One proton and five neutrons in the 0d5/2 shell with a quadrupole force: bounds on the lowest T = 2 level

One proton and five neutrons occupy one j = 5/2 orbit, a finite basis of 12 states. In MeV,
H = −n₀ − 0.66 n₁ − 0.1 n₂ + 0.41 n₃ + 0.5 n₄ − 0.36 n₅,
where n_J counts the pairs of angular momentum J = 0, …, 5 (isospin 1 for even J, 0 for odd). The pair energies are those of a pure quadrupole–quadrupole attraction, rounded. Bound E, the lowest of the five levels with isospin T = 2 and any total spin I.

Bounds are rounded outwards (lower ones down, upper ones up). Gaps and percentages come from the printed numbers.

⟨H⟩ depends only on the mean n_J ≥ 0, so minimizing it under any conditions that every state obeys bounds E from below. There are 6·5/2 = 15 pairs, so E ≥ 15·(−1) = −15. Written as a sum over pairs, T² fixes Y = n₀ + n₂ + n₄ at T(T + 1)/2 + 3·6·4/8 = 12. These sum rules give −13.98, at n₀ = 12 and n₁ = 3.

The square of the rank-k multipole operator (k = 1, …, 5) can't be negative. Recoupled into pairs, it is G_k = 6 + 2 Σ R_k(J) n_J ≥ 0, with R_k(J) = −6(−1)^J{5/2 5/2 J; 5/2 5/2 k} (a 6j symbol). The isovector one (k ≥ 1) is G′_k = 18 + 2 (Σ_(J even) − 3 Σ_(J odd)) R_k(J) n_J ≥ 0. The SO(5) quasi-spin Casimir gives n₀ = [(6 − v)(12 − v)/4 + t(t + 1) − 6]/6 at seniority v and reduced isospin t. State counting allows (v, t) = (2, 1) and (2, 0), with n₀ = 1 and 2/3, so 2/3 ≤ n₀ ≤ 1.

Of these 12 inequalities the minimum violates six. Each step imposes the violated one that raises the bound most. Only the closest runners-up are named.
1. G₁ = 6 − (70 n₀ + 62 n₁ + 46 n₂ + 22 n₃ − 10 n₄ − 50 n₅)/35 is −23.3 there. Imposing G₁ ≥ 0 gives E ≥ −4.08, at n₀ = 6, n₄ = 6 and n₅ = 3. In its place, n₀ ≤ 1 would give −4.08, G₅ (which was −14) would give −4.38 and G₃ (which was −20) would give −7.66.
2. Imposing n₀ ≤ 1 gives E ≥ −0.87, at n₀ = 1, n₂ = 50/7, n₄ = 27/7 and n₅ = 3. In its place, G₅ (which was −6.3) would give −1.37, G₃ (which was −11) would give −2.16 and G′₁ (which was −5.1) would give −3.36.
3. G₅ = 6 − (462 n₀ − 330 n₁ + 165 n₂ − 55 n₃ + 11 n₄ − n₅)/231 is −14/11 there. Imposing G₅ ≥ 0 gives E ≥ −0.46, at n₀ = 1, n₁ = 6/13, n₂ = 566/91, n₄ = 435/91 and n₅ = 33/13. In its place, G′₁ (which was −5.1) would give −0.51.
Now all 12 hold. The linear program's multipliers give a certificate, in which no term after the first is negative in this sector. Using Σ n_J = 15,
H = −2049/4550 + (1541/1300) n₃ + (87/364) G₁ + (144/455) (1 − n₀) + (297/910) G₅ + (5233/4550) (Y − 12) ≥ −2049/4550.
Leaving out one group at a time, the linear program falls to −0.77 without seniority and to −0.62 without the odd-rank G_k, and can spare the G′_k or the even-rank G_k.

Trial states in this sector bound E from above. The best T = 2 vector in 6 determinants (6 ms), with n_J ≈ 1.00, 0.57, 3.75, 0.64, 7.25, 1.79, gives E ≤ 1.50. The best vector's excess of 1.96 MeV over −0.46 comes from the certificate's terms (multiplier times value in the unrounded state), led by (1541/1300)·0.639 for n₃ (39%), (297/910)·1.95 for G₅ (32%) and (87/364)·2.29 for G₁ (28%). The other 1% is rounding.

For O of the form a†a†a† (T1) or a†a†a (T2), the three-body terms of O†O + OO† ≥ 0 cancel, which leaves 25 matrix conditions on the n_J, of size ≤ 6. Step 3 violates nine, above all T2 at rank 7/2 and isospin 1/2. That one implies −18 n₀ + 179 n₁ − 45 n₂ + 197 n₃ + 28 n₄ − 64 n₅ ≥ 0, where step 3 has −244, and this cut alone gives 0.11. With all 25, a minimum (uncertified) has n_J ≈ 1.00, 0.78, 5.03, 0.36, 5.97, 1.86.
conditions | E ≥ | gap | time
sum rules | −13.98 | 1032% | <1 ms
linear program | −0.46 | 131% | <1 ms
+ T1 | 0.40 | 73% | 10 ms
+ T2 | 0.44 | 71% | 30 ms
Gaps to the upper bound are shares of the 1.5 MeV spread of the pair energies. So 0.44 ≤ E ≤ 1.50 MeV, with the lower bound from the T2 row, whose own certificate isn't printed.

Adding ⟨H⟩ ≤ 1.5 and extremizing each n_J encloses its mean in the true lowest state.
J | linear program | + T1, T2
0 | 0.66 to 1.00 | 0.66 to 1.00
1 | 0.00 to 1.93 | 0.16 to 1.27
2 | 3.11 to 6.55 | 3.70 to 5.48
3 | 0.00 to 1.54 | 0.31 to 1.39
4 | 4.72 to 7.92 | 5.85 to 7.30
5 | 0.86 to 3.00 | 0.99 to 2.21